A renormalized lower bound for the spin-1 Heisenberg chain with biquadratic exchange

Each site n ∈ ℤ has a spin Sₙ of length 1 (ħ = 1), and

H = Σₙ [Sₙ·Sₙ₊₁ + 0.5 (Sₙ·Sₙ₊₁)²].

Bound the ground-state energy per site, e, by consistent marginals that a matrix-product tensor compresses.

Bounds are rounded outwards (lower ones down, upper ones up). Gaps come from the printed numbers.

Take the matrix-product state with A(+) = [[−2, −1], [5, 2]], A(0) = [[−3, −3], [−3, 3]] and A(−) = [[2, −5], [1, −2]]. On the entries 11, 12, 22 of a symmetric M, its transfer map M → ΣAMAᵀ is [[17, 2, 35], [1, −18, −1], [35, −2, 17]], with leading eigenvalue 52. Contracting with the fixed point [[0.500, 0], [0, 0.500]] (shown rounded) on both sides gives ⟨Sₙ·Sₙ₊₁⟩ = −1.33136 and ⟨(Sₙ·Sₙ₊₁)²⟩ = 2.00000, so e ≤ −0.3313. Bond dimension χ = 48 gives e ≤ −0.3558. The best product state found has 0.0000, which puts the correlation energy at about 0.3558. Gaps to −0.3558, in brackets below, are fractions of that.

Minimizing the energy over density matrices of a window whose left and right marginals agree gives e ≥ −0.50001 on 2 sites (41%), −0.50001 on 3 (41%), −0.386 on 4 (8.5%) and −0.367 on 5 (3.1%), the last in 0.2 s.

Beyond four sites, keep only ω = (1⊗W⊗1)ρ(1⊗W⊗1)ᵀ, of side 9χ², where W sends the inner spins to the product of their matrices: ++ → [[−1, 0], [0, −1]], +0 → [[9, 3], [−21, −9]], +− → [[−5, 12], [12, −29]], 0+ → [[−9, −3], [21, 9]], 00 → [[18, 0], [0, 18]], 0− → [[−9, 21], [−3, 9]], −+ → [[−29, −12], [−12, −5]], −0 → [[9, −21], [3, −9]], −− → [[−1, 0], [0, −1]], and so on. If R and L multiply in one more spin's matrix on the right and on the left, the next length's ω′ ⪰ 0 has tr_right ω′ = (1⊗R)ω(1⊗R)ᵀ and tr_left ω′ = (L⊗1)ω(L⊗1)ᵀ. The state is also averaged over rotations about z and the rotation by π about x, which the four-site ρ must respect. The true state meets all these conditions whatever the tensor, so each entry below is a lower bound on e. A column ends when it stalls, closes the gap or grows costly.

sites | side of ρ | the tensor above | a χ = 3 tensor with energy −0.338
6 | 729 | −0.375 (5.4%), 0.1 s | −0.367 (3.1%), 0.9 s
8 | 6561 | −0.374 (5.1%), 0.2 s | −0.3593 (0.98%), 2 s
12 | 3¹² | −0.374 (5.1%), 0.3 s | −0.3586 (0.79%), 6 s
16 | 3¹⁶ | not run | −0.3586 (0.79%), 9 s

Compression leaves a gap of 0.0028 at best in this table, 4.0 times smaller than the 0.0112 of five full sites. A random χ = 2 tensor gives −0.370 (4.0%) on 12 sites, which beats the tensor above there. Altogether −0.3586 ≤ e ≤ −0.3558. The lower bound comes from the table's entry for 16 sites and χ = 3, and the upper from the state with χ = 48, by separate certificates that are not printed.

uncertified mean | optimum on 16 sites, χ = 3 | a trial state of large χ
Sₙ·Sₙ₊₁ | −1.1955 | −1.2152
(Sₙ·Sₙ₊₁)² | 1.6739 | 1.7187